# A lower bound from separate bonds, with squares for the couplings between them: 6 electrons in 5 orbitals of [H···CH₃···H]⁻ with C 1.17 Å from H5 and 2.27 Å from H6

The reacting complex [H···CH₃···H]⁻, with C 1.17 Å from H5 and 2.27 Å from H6, in a straight line. Bond lengths in Å: C–H2 1.08. We keep 6 electrons in 5 atom-centred combinations of RHF/cc-pVDZ orbitals, and freeze the other 6. They are 1 = sp(C→H2), 2 = s(H2), 3 = sp(C→H5), 4 = s(H5), 5 = s(H6). Only the Coulomb integrals (pp|qq) and the larger exchange integrals (pq|pq) are kept, and the mean field of the others is included in h.

H = Σ h_pq E_pq + ½ Σ (pq|rs) (E_pq E_rs − δ_qr E_ps), where E_pq = a†_p↑ a_q↑ + a†_p↓ a_q↓. It is defined by these rounded integrals, in units of 5 millihartree, with h_pq = h_qp and (pq|rs) = (qp|rs) = (rs|pq). Any others are zero.
h11 = −440, h22 = −348, h33 = −423, h44 = −325, h55 = −260, h12 = −80, h13 = −11, h14 = −12, h23 = −9, h24 = −10, h25 = −7, h34 = −69, h35 = 16, h45 = −10
(11|11) = 158, (11|22) = 99, (11|33) = 128, (11|44) = 72, (11|55) = 46, (22|22) = 161, (22|33) = 76, (22|44) = 52, (22|55) = 45, (33|33) = 150, (33|44) = 91, (33|55) = 44, (44|44) = 151, (44|55) = 30, (55|55) = 102
(13|13) = 13

Proved bounds are rounded outwards, the gaps between them come from the printed numbers, and a number after “at most” is rounded up. Means, estimates and other approximate numbers below are rounded one at a time, so a list of them can miss its exact total in the last digit, and one that shows as zero may just be small. The bounds and gains that are used to compare choices come from unrounded coefficients, so a proof with rounded ones can differ from them. Choices that are combined are tuned again together, so their gains do not simply add.

The aim is to bound the lowest energy E of 6 electrons from below, while solving nothing larger than two orbitals. Write E12 for E_pq with p = 1 and q = 2, n1 = E11, T12 = E12 + E21, d1 = n1 (n1 − 1)/2 for double occupation, and |X|² = X†X.

An exchange integral K = (pq|pq) contributes −½ K n_p n_q − 2K S_p·S_q + K P_pq to H, where S_p is the spin in orbital p and P_pq = (E_pq² + E_qp²)/2 moves a pair. Between fragments, count its first term as part of the Coulomb repulsion.

## Choosing the fragments

Keep together pairs of orbitals that form bonds in the Hartree–Fock state, and give each fragment the number of electrons that it has there, rounded:
A: orbitals 1 and 2, joined by h12 = −80, with two electrons
B: orbitals 3 and 4, joined by h34 = −69, with two electrons
C: orbital 5, with two electrons
Solving each bond in the mean field of the rest gives occupations near m = (1.1, 0.9, 1, 1, 2). The potential that these put on each orbital from the other fragments is (285.5, 218, 290.05, 186, 165.1). Measure each fragment's excess of electrons Q, and each bond's dipole D, from them:
QA = n1 + n2 − 2, QB = n3 + n4 − 2, QC = n5 − 2
DA = (n1 − n2)/2 − 0.1, DB = (n3 − n4)/2

Then, with the mean field's double counting as the constant,
H = −658.25 + HA + HB + HC + W − 11 T13 − 12 T14 − 9 T23 − 10 T24 − 7 T25 + 16 T35 − 10 T45 − 26 S1·S3 + 13 P13
HA = −154.5 n1 − 130 n2 + 158 d1 + 161 d2 + 99 n1 n2 − 80 T12
HB = −132.95 n3 − 139 n4 + 150 d3 + 151 d4 + 91 n3 n4 − 69 T34
HC = −94.9 n5 + 102 d5
W = 80.375 QA QB + 45.5 QA QC + 36.75 QA DB + 37 QB QC + 32.75 QB DA + QC DA + 14 QC DB + 25.5 DA DB

## A trial state

Each bond's lowest singlet comes from a 3 × 3 matrix. With the electrons created in the order of their orbitals, up before down, the fragments' states are close to
φA = 48|20⟩ + 50|↑↓⟩ − 50|↓↑⟩ + 36|02⟩, with ⟨HA⟩ ≈ −319.50 and ⟨DA²⟩ ≈ 0.41
φB = 39|20⟩ + 50|↑↓⟩ − 50|↓↑⟩ + 42|02⟩, with ⟨HB⟩ ≈ −292.44 and ⟨DB²⟩ ≈ 0.40
φC = |2⟩, with ⟨HC⟩ ≈ −87.80
From the unrounded means, their product Φ has an energy of about −1358.00. Mixing in a little of what the couplings do to it, in amounts that are tuned numerically with the whole of H, gives
ψ = (1 − 0.06 DA DB + 0.02 E13 + 0.02 E14 − 0.02 E15 + 0.02 E23 + 0.03 E25 + 0.02 E31 + 0.02 E32 − 0.14 E35 + 0.03 E41 + 0.02 E42 + 0.09 E45) Φ
and summing exactly over its determinants shows that E ≤ −1364.79.

## A first bound

Each T lies between −2 and 2, so the hops between fragments contribute at least −150. Each P_pq − 2 S_p·S_q is at least −1, as its two parts act on different occupations, so the exchange contributes at least −13. W has only cross terms, and since 2xy ≥ −x² − y², it becomes a sum of squares once enough of each Q² and D² is added. What is added is subtracted from that fragment's Hamiltonian. The amounts are tuned numerically. A Q² costs nothing so long as the fragment still prefers its own number of electrons, but a D² costs its mean value, so the tuning keeps those small.

Completing squares exactly, with the last Q eliminated, confirms that
W + 96.2 QA² + 89.4 QB² + 22.4 QC² + 18.9 DA² + 18.8 DB² ≥ 0.
Subtract from each fragment's Hamiltonian all the terms that were added for it to complete squares, and also μQ, with μ = 31, which changes nothing as the Q add up to zero. Its lowest levels with each number of electrons, rounded down, are then these.

| fragment | 0 | 1 | 2 | 3 | 4 |
| --- | --- | --- | --- | --- | --- |
| A | −322.99 | −293.04 | −327.42 | −282.24 | −300.99 |
| B | −295.60 | −268.15 | −300.18 | −269.58 | −298.50 |
| C | −27.60 | −86.30 | −87.80 | none | none |

Adding the lowest of each gives E ≥ −658.25 − 150 − 13 − 327.42 − 300.18 − 87.8 = −1536.65.

The lower bound is at most 171.86 below the upper bound. Evaluating each nonnegative part in ψ shows where that slack lies.

| part | slack |
| --- | --- |
| the bound on the hops | 137.94 |
| the bound on the exchange | 13.00 |
| the quadratic form | 18.45 |
| fragment A, above its lowest level | 0.48 |
| fragment B, above its lowest level | 1.90 |
| fragment C, above its lowest level | 0.08 |
| rounding of the total and of the rows above | 0.01 |

## What to improve

The couplings lower the energy from Φ to ψ by only about 6.79, as they act at second order, while this bound pays for them at first order. The cure is to use squares whose large part gives zero on Φ.

For the hops, it may help to use each bond's bonding and antibonding orbitals, which are nearly full and nearly empty unless the bond is stretched. Name them after the bond, with a star for antibonding. Before normalizing, simple ones are
A = (1, 1) and A* = (1, −1) on orbitals 1 and 2, with ⟨nA*⟩ ≈ 0.02 in φA
B = (1, 1) and B* = (1, −1) on orbitals 3 and 4, with ⟨nB*⟩ ≈ 0.02 in φB
Between the normalized orbitals, the hops are
−21 T(A, B) + T(A, B*) − 2 T(A*, B) − (7/√2) T(A, 5) + (7/√2) T(A*, 5) + (6/√2) T(B, 5) + (26/√2) T(B*, 5)

With the best coefficients, better squares would gain this much (computed, not proved).

| better squares for | gain |
| --- | --- |
| the hops as they stand | 77.90 |
| the hops in terms of bonding and antibonding orbitals | 132.72 |
| the exchange | 10.34 |
| the dipoles | 14.81 |

Combined with the exchange and the dipoles, the two ways of treating the hops would gain about 110.25 and 162.65 in all, when tuned together. Treat the hops in terms of bonding and antibonding orbitals, the exchange and the dipoles.

Besides rounding, two things can make a proof fall short: its tuning leaves safety margins, and it doesn't split a coupling between two fragments if either unrounded part would be under a fifth of it.

## Squares for the hops that Pauli's principle blocks

A hop τ T between two nearly full orbitals p and q can hardly act. Summing over spin, |α a_p† − τ a_q†|²/α = τ T_pq + α (2 − n_p) + (τ²/α)(2 − n_q), in which both new terms nearly vanish on Φ. Between two nearly empty orbitals, use |α a_p + τ a_q|²/α in the same way. With α tuned, and rounding up,
−21 T(A, B) + 18(2 − nA) + 24.5(2 − nB) ≥ 0
−(7/√2) T(A, 5) + 6.06(2 − nA) + 4.05(2 − n5) ≥ 0
(6/√2) T(B, 5) + 6(2 − nB) + 3(2 − n5) ≥ 0

## Squares for the charge transfer

Let [Q > 0] and [Q < 0] project on too many and too few electrons in the fragment of orbital p. Removing an electron from p either starts from Q > 0 or ends at Q < 0, so, summing over spin,
|α a_p [Q > 0] + τ a_q|²/α + |α′ a_p† [Q < 0] − τ a_q†|²/α′ = τ T_pq + α n_p [Q > 0] + (τ²/α) n_q + α′ (2 − n_p) [Q < 0] + (τ²/α′)(2 − n_q).
The terms with α and α′ act only on ionized fragments, whose levels have room to come down. A hop's coefficient can be split into a part τ for each of its ends, to use the room in both fragments. With tuned values, and rounding up,
T(A, B*) + 1.3 nA [QA > 0] + 0.77 nB* + 15(2 − nA) [QA < 0] + 0.07(2 − nB*) ≥ 0
−2 T(A*, B) + 1.67 nB [QB > 0] + 2.4 nA* + 28(2 − nB) [QB < 0] + 0.15(2 − nA*) ≥ 0
(7/√2) T(A*, 5) + 28 nA* [QA > 0] + 0.88 n5 + 17(2 − nA*) [QA < 0] + 1.45(2 − n5) ≥ 0
(12/√2) T(B*, 5) + 40 nB* [QB > 0] + 1.8 n5 + 20.3(2 − nB*) [QB < 0] + 3.55(2 − n5) ≥ 0
(14/√2) T(B*, 5) + 40(2 − n5) [QC < 0] + 2.45(2 − nB*) ≥ 0

## Squares for the exchange

The spin S_p of one orbital in a bond turns the bond's singlet into its triplet. So does the anti-Hermitian spin current S_pq − S_qp, where S_pq = ½ a_p† σ a_q with σ the Pauli matrices. A combination Y of the two annihilates the singlet if, apart from its sign, the current's coefficient is the covalent amplitude divided by the sum of the ionic ones. Rounding that gives
Y1 = S1 − 0.6(S12 − S21)

For a spin S_r in another fragment, summing over components, |α Y_p + ½ τ S_r|²/α = τ S_p·S_r + α |Y_p|² + (τ²/4α) S_r², and α can grow until an excited level of p's fragment comes down to its ground state. With tuned values, and rounding up,
−26 S1·S3 + 60|Y1|² + 2.82 S3² ≥ 0

Removing a pair from orbital p, with b_p = a_p↓ a_p↑, either starts from Q > 0 in its fragment or ends at Q < −1. With brackets for the projectors on these, and e_p = 1 − n_p + d_p for an empty orbital, the squares |α b_p [Q > 0] + τ b_q|²/α + |α′ b_p† [Q < −1] + τ b_q†|²/α′ give, after rounding up,
13 P13 + 30.8 d1 [QA > 0] + 5.49 d3 + 117 e1 [QA < −1] + 1.45 e3 ≥ 0

## Squares for the dispersion

Give half of each product of two dipoles to each of its bonds. The terms of W with a dipole are then Σ D V, where the fields are
VA = 32.75 QB + QC + 12.75 DB
VB = 36.75 QA + 14 QC + 12.75 DA
D doesn't vanish on a bond's state φ, but the anti-Hermitian current E_pq − E_qp excites φ in nearly the same way. So R = D + y (E_pq − E_qp) nearly annihilates it, when y minimizes the length of Rφ:
RA = DA − 0.41(E12 − E21), with ⟨|RA|²⟩ ≈ 0.001 in φA
RB = DB − 0.4(E34 − E43), with ⟨|RB|²⟩ ≈ 0.001 in φB
The current drops out of the cross term of the square w |R + V/2w|² = w |R|² + D V + V²/4w, because it commutes with V. That replaces D V by −V²/4w, a polarization energy, and subtracts w |R|² from the bond's Hamiltonian. So w can grow until that brings one of the bond's other levels down to φ. Tuning all the coefficients together gives w = 61.7 for A and w = 70.4 for B. What is left of W is its terms with two Q, which we call W′.

## The improved bound

Completing squares exactly, with the last Q eliminated, confirms that
W′ − VA²/246.8 − VB²/281.6 + 50.4 QA² + 46.4 QB² + 1.4 DA² + 1.6 DB² ≥ 0.
Subtract from each fragment's Hamiltonian all the terms that were added for it to complete squares, and also μQ, with μ = 58, which changes nothing as the Q add up to zero. Its lowest levels with each number of electrons, rounded down, are then these.

| fragment | 0 | 1 | 2 | 3 | 4 |
| --- | --- | --- | --- | --- | --- |
| A | −315.66 | −318.06 | −321.30 | −319.43 | −266.44 |
| B | −233.69 | −300.57 | −301.67 | −300.41 | −270.87 |
| C | 11.90 | −91.63 | −93.16 | none | none |

Adding the lowest of each gives E ≥ −658.25 − 321.3 − 301.67 − 93.16 = −1374.38.

The lower bound is at most 9.59 below the upper bound. Evaluating each nonnegative part in ψ shows where that slack lies.

| part | slack |
| --- | --- |
| the squares for T(A, B) | 0.96 |
| the squares for T(A, B*) | 0.18 |
| the squares for T(A*, B) | 0.47 |
| the squares for T(A, 5) | 0.33 |
| the squares for T(A*, 5) | 1.20 |
| the squares for T(B, 5) | 0.25 |
| the squares for T(B*, 5) | 1.28 |
| the squares for S1·S3 | 1.29 |
| the squares for P13 | 1.43 |
| the square with RA | 0.36 |
| the square with RB | 0.20 |
| the quadratic form | 0.94 |
| fragment A, above its lowest level | 0.30 |
| fragment B, above its lowest level | 0.32 |
| fragment C, above its lowest level | 0.08 |

## Result

So −1374.38 ≤ E ≤ −1364.79 is proved for this Hamiltonian. The window is 9.59 wide (about 48 millihartree). Diagonalizing in floating point gives E ≈ −1365.29, which isn't part of the proof.